Weighted clusters for the spin-1 Heisenberg model in a field on a bond-depleted checkerboard lattice, J = (1, 0.6), h = 3

Spins 1 sit on an infinite checkerboard lattice with 1/2 of its bonds removed. Its 2D cell has two sites (A1, A2), and A1(0,1) is A1 shifted by (0,1) cells. Each cell's three bonds form two symmetry classes:
class 1, J₁ = 1: A1–A2 (making dimers)
class 2, J₂ = 0.6: A1–A1(0,1), A2–A2(1,0) (making chains)
H = Σ J Sᵢ·Sⱼ − h Σ Sᶻᵢ counts each bond once, with h = 3 and ħ = 1. Bound the ground-state energy per site, e.

Bounds are rounded outwards (lower ones down, upper ones up), and a tiny safety margin can shift even round values. Gaps and percentages come from the printed numbers.

Let c₁, c₂ be the means of ⟨S·S⟩ over each class and m that of ⟨Sᶻ⟩ over the sites. Then e = 0.5 c₁ + 0.6 c₂ − 3m. Let each bond take the field (15/11)|J| from each end. One bond has S·S = −2, −1, 1 at total spin 0, 1, 2, and its lowest levels there are −2, −26/11, −19/11 in class 1; −1.2, −78/55, −57/55 in class 2. Term by term, e ≥ −(1/2) × 26/11 − 78/55 = −2.6000.

Any state bounds e from above. These repeat a unit along the given cell vectors, perhaps with commuting or disjoint gates on top, so that interval arithmetic can evaluate them on the infinite lattice.
optimized unit | repeated by | e ≤
four unentangled spins | (1,1) (1,−1) | −2.1227
four spins with 6 commuting gates exp(−iθSᶻSᶻ), one a bond, in local axes | (1,1) (1,−1) | −2.1836
two 10-site clusters | (3,−1) (1,3) | −2.1813
two 10-site clusters joined by four 3-site and four 2-site gates | (3,−1) (1,3) | −2.1997

For Anderson's cluster bound, spread one cell's total couplings, 1 for c₁, 1.2 for c₂ and −6 for m, over the matching terms in a cluster, to make an operator W. Averaged over its symmetry copies, ⟨W⟩ = 2e in the ground state, so e ≥ λ/2 for its lowest eigenvalue λ. The weights can be tuned, and other terms added with weights that cancel over equivalent places, since neither changes that average. These are five of 34 clusters tried with tuned weights, each the best trade-off of bound and simplicity in its size range, except II, picked as a weaker contrast:
I, A1 with its three neighbours: A1, A2, A1(0,−1), A1(0,1)
II, a class-1 bond with two of its four neighbours: A1, A2, A1(0,−1), A2(1,0)
III, A1 with its three neighbours and one further site: A1, A2, A1(0,−1), A1(0,1), A2(−1,0)
IV, a class-1 bond with its four neighbours: A1, A2, A1(0,1), A2(−1,0), A1(0,−1), A2(1,0)
V, a class-1 bond with its four neighbours and two further sites: A1, A2, A1(0,1), A2(−1,0), A1(0,−1), A2(1,0), A1(−1,0), A2(0,1)

The table has certified lower bounds on e, with the number of free weights in brackets. The gap is from a row's best bound to the best trial state's energy, relative to that energy's magnitude, 2.1997.
cluster | sites | bonds by class | equal weights | tuned weights | added one- and two-site terms | added three-site terms | gap | seconds
I | 4 | 1+2 | −2.9889 | −2.3169 (4) | −2.3056 (13) | none free | 4.8% | 0.4
II | 4 | 1+2 | −2.6702 | −2.3394 (1) | −2.3264 (2) | none free | 5.8% | 0.5
III | 5 | 1+3 | −2.9578 | −2.2913 (6) | −2.2817 (27) | −2.2816 (55) | 3.7% | 1
IV | 6 | 1+4 | −3.0798 | −2.2639 (3) | −2.2631 (10) | none free | 2.9% | 0.7
V | 8 | 3+4 | −2.5215 | −2.2514 (5) | −2.2465 (27) | not run | 2.1% | 5
On V, tuned weights close 84% of the gap from −2.5215 and added one- and two-site terms 1.5%.

Number the sites of IV from 1 to 6. Each row's terms share its weight evenly.
for | terms | equal weight | mean in a ground state of that W | tuned weight
c₁ | 1–2 | 1 | −1.896 | 1
c₂ | 1–3, 2–4 | 0.6 | −0.220 | 0.6
c₂ | 1–5, 2–6 | 0.6 | −0.220 | 0.6
m | 1, 2 | −2 | 0.050 | −4.6
m | 3, 4 | −2 | 0.975 | −0.7
m | 5, 6 | −2 | 0.975 | −0.7
Equal weights let m be 0.050 on site 1 but 0.975 on the equivalent site 5. Tuning gives these two terms the weights −2.3 and −0.35, and both means become 0.581 in a mixture of the tuned W's lowest states. For total Sᶻ = 1, 2, 3, 4, 5, W's lowest levels are −4.3344, −4.4583, −4.5297, −4.5256, −4.3839, and no other sector goes below the least of them. With these rounded weights, interval Cholesky factorization proves W ≥ −4.5297, so e ≥ −2.2649. The table's −2.2639 comes from a separate certificate, with the weights tuned to seven decimals.

The best lower bound is the table's entry for V with added one- and two-site terms, whose certificate isn't printed. So −2.2465 ≤ e ≤ −2.1997, which is 0.0770 to 0.1238 below the unentangled state's −2.1227. Diagonalizing 8 sites with periods (2,2) (1,−1) gives an uncertified −2.2403.
uncertified mean | optimum of cluster V | best trial state | difference × coefficient in e
c₁ | −0.4281 | −0.4081 | 0.0100
c₂ | −0.3790 | −0.3124 | 0.0400
m | 0.6017 | 0.6028 | −0.0033
The last column adds up to 0.0467, which differs from cluster V's gap of 0.0468 owing to rounding.

Retuning cluster IV, without added terms, at other values of h gives these bounds, beside its uncertified means:
h | e ≥ | c₁ | c₂ | m
0 | −1.4889 | −1.53 | −1.20 | 0.00
1 | −1.5532 | −1.41 | −1.13 | 0.17
2 | −1.8027 | −1.13 | −0.95 | 0.33
4 | −2.9667 | 0.33 | 0.33 | 0.83
5 | −3.9001 | 1.00 | 1.00 | 1.00
7 | −5.9001 | 1.00 | 1.00 | 1.00
Used as a trial state at another h, the original ground state has energy e + (−m)(h − 3), which can't be below that row's bound. Since e ≤ −2.1997, h = 4 gives m ≤ (−2.9667 + 2.1997)/(−1) ≤ 0.767 and h = 2 gives m ≥ (−1.8027 + 2.1997)/1 ≥ 0.397.